The saturation field of the spin-1 Heisenberg comb with biquadratic exchange

Each cell n ∈ ℤ has spins aₙ and bₙ of length 1 (ħ = 1), and

H = H₀ − h Sᶻ_total, with H₀ = Σₙ [aₙ·aₙ₊₁ + aₙ·bₙ − (aₙ·aₙ₊₁)² − (aₙ·bₙ)²].

Bracket h_sat, the least h at which the polarized state is a ground state.

Bounds and percentage ranges are rounded outwards (lower ends down, upper ends up), but values after ≈ are rounded to the nearest. Excesses come from the printed numbers.

The polarized state has ⟨H₀⟩ = 2 × 1 − 2 × 1 = 0 per cell. A magnon (one spin lowered by a step) of momentum k costs an eigenvalue of h + T, where the Hermitian matrix T has

T_aa = −3 + 2 cos k, T_bb = −1, T_ab = 1.

With u = cos k, det(h + T) = h² + 2uh − 4h − 2u + 2. This is h(h − 2) at k = 0 and h² − 6h + 4 at k = π. Over all k, the largest root in h occurs at k = π. Below it a magnon lowers the energy, so h_sat ≥ h₁ = 3 + √5 ≈ 5.23607.

N magnons that change H₀ by E prove h_sat ≥ −E/N. A site named twice is lowered twice. On Bloch sums of the magnon pairs a₁a₁, a₁b₁, a₁a₂ and a₁a₃ with momentum 0, H₀ changes by [[−11, 2, 4, 0], [2, −4, 0, 0], [4, 0, −6, 2], [0, 0, 2, −6]], with lowest level at most −13.6568, so h_sat ≥ 6.8284, above h₁. Each row below limits the span from the first magnon to the last, in sites ordered a₁, b₁, a₂, …, which cramps the larger N.

N | greatest span | states | momentum | mean span | h_sat ≥ | above h₁?
2 | 48 | 98 | 0 | 0.6 | 6.9531 | yes
3 | 24 | 648 | π | 10.4 | 6.3618 | yes
4 | 12 | 860 | 0 | 7.8 | 6.7702 | yes
5 | 8 | 756 | π | 6.9 | 5.7365 | yes
6 | 6 | 432 | 0 | 5.4 | 4.7778 | no

The two magnons favour a₁a₁ (69%), a₁a₂ (22%) and a₁b₁ (4.2%), with the rest spread over other configurations.

From above, H is the sum of the translates of

K = a₁·a₂ + a₁·b₁ − (a₁·a₂)² − (a₁·b₁)² − h[(1/2) (aᶻ₁ + aᶻ₂) + bᶻ₁],

whose polarized state lies below all its states with 1, 2, 3 and 4 magnons beyond h ≈ 5.562, 8.153, 4.516 and 3.151 respectively (no larger number needs more than the highest of these), so h_sat ≤ 8.153. Longer runs of sites, and added terms that cancel between translates, give these upper bounds:

best cluster tried of each length | equal shares | best terms added | excess over 6.9531 | time
a₁b₁a₂ | 8.153 | 7.593 | 9.2% | 0.04 s
a₁…b₂ | 7.582 | 7.582 | 9.0% | 0.06 s
a₁…a₃ | 8.729 | 7.145 | 2.8% | 0.2 s
a₁…b₃ | 8.116 | 7.142 | 2.7% | 0.9 s

So 6.9531 ≤ h_sat ≤ 7.142, which exceeds h₁ by 32.7 to 36.5%. The lower bound comes from the row with N = 2 and greatest span 48, and the upper from the row a₁…b₃, by separate certificates that are not printed.

With coupling g on (aₙ·aₙ₊₁)² + (aₙ·bₙ)², and 2, 3 and 4 magnons kept within spans of only 32, 16 and 10 sites, which can understate or hide their binding:

g | h₁ | reached at | from 2 to 4 magnons | best upper bound on a₁…b₃
−0.25 | 3 + √5 ≈ 5.2361 | k = π | not needed | 5.2361
−0.5 | 3 + √5 ≈ 5.2361 | k = π | 5.5679 (N = 2) | 5.7312
−1.5 | 3 + √5 ≈ 5.2361 | k = π | 8.4503 (N = 2) | 8.6266
−2 | 3 + √5 ≈ 5.2361 | k = π | 9.9764 (N = 2) | 10.1421
−3 | 3 + √5 ≈ 5.2361 | k = π | 13.0595 (N = 2) | 13.2115